How strongly is ³⁹K–⁴⁰Ar bound?

Let ρ = r/(5.6 Å) > 0 be the scaled separation in ³⁹K–⁴⁰Ar, and u = 1/ρ. At rotational quantum number J, in cm⁻¹,

H = −B d²/dρ² + BJ(J + 1)u² + V, B = 0.02725, V = −80u⁶ + 32.5u⁸ + 20.2u¹⁰.

B belongs to the reduced mass 19.73 daltons. V was fitted to counterpoise-corrected CCSD(T) energies in a diffuse triple-zeta basis from 4.8 to 12.4 Å (rms error 6% of the depth), so its coefficients are not the true long-range constants. The rounded numbers define H, whose continuum starts at 0.

Bound the lowest energy E at J = 0, and find the highest J at which H has a negative eigenvalue. All claims are about this model, not about experiment.

Bounds, including the tabulated min U and any figure marked "at least" or "at most", are rounded outwards (lower ones down, upper ones up). The percentages below come from the printed numbers.

V is lowest at u = 1.0134 (r = 5.526 Å), so E ≥ −27.424. The harmonic quantum there is 9.165. For any W(u), H = B(−d/dρ + W)(d/dρ + W) + U at J = 0, with U = V − 0.02725(W² + u² dW/du), so E ≥ min U. The wall 20.2u¹⁰ keeps U bounded below only if W has degree at most 5, with a top coefficient of at most 27.3 in size. With a constant and one power, the bounds and their slack (the distance to the best upper bound below, −23.05974) are:

W | min U | slack/zero-point energy (4.36)
31 − 30u | −26.6 | 81%
30.7 − 30u² | −25.8 | 63%
30 − 30u³ | −24.9 | 42%
29.7 − 30u⁴ | −24.05 | 23%
27 − 27.2u⁵ | −23.61 | 13%

The best of these has U ≈ −19.8653 + 40.0248u⁵ − 76.2940u⁶ + 32.5000u⁸ + 0.0394u¹⁰, with minima −19.865 at u = 0 and −23.607 at u = 0.99. Each row below adds the power for which the search found the highest bound (the time is for its last solution alone):

added | W | min U | slack | time
u⁴ | 29.24 − 3u⁴ − 27.1u⁵ | −23.31 | 5.7% | 500 ms
u³ | 28.10267 + 17.65123u³ − 23.97153u⁴ − 22.7034u⁵ | −23.05999 | 0.0057% | 400 ms

From above, ρ^160 exp(−158ρ) has ⟨uⁿ⟩ = 316ⁿ(320 − n)!/320!. Its kinetic energy is 2.1325 and ⟨V⟩ = −77.7656 + 32.0983 + 20.5309, so E ≤ −23.003. With the same exponential, Ritz's method gives −23.0584 with ρ^159 to ρ^162 and −23.05974 with ρ^157 to ρ^166. The dissociation energy of ³⁹K–⁴⁰Ar thus lies in [23.05974, 23.05999] cm⁻¹, at least 84.0% of the well's depth. The harmonic level, min V plus half the quantum or −22.8415, is too high by at least 0.21.

Rotation unbinds the pair once 0.02725J(J + 1) + U/u² ≥ 0 everywhere. With W = 0, V/u² ≥ −27.941, which rules out J ≥ 32. With W = 28.533613u + 3.729237u² + 0.230308u³ − 16.107436u⁴ − 23.602361u⁵,

U/u² ≈ −22.9636 − 6.0025u − 0.7559u² + 26.7573u³ − 36.8083u⁴ + 4.9992u⁵ + 25.7263u⁶ − 20.7195u⁷ + 5.0198u⁸ ≥ −24.7473,

and 0.02725·30·31 = 25.3425 rules out J ≥ 30. At J = 29, 60 powers of ρ give an energy of at most −0.913. So the last bound rotational level of ³⁹K–⁴⁰Ar has J = 29.

Gaps and ratios use the printed bounds unless stated. Intermediate decimals and uncertified values are each rounded from full precision, but the harmonic level uses the printed min V and quantum. The final lower bound is that of the W with 4 adjustable terms.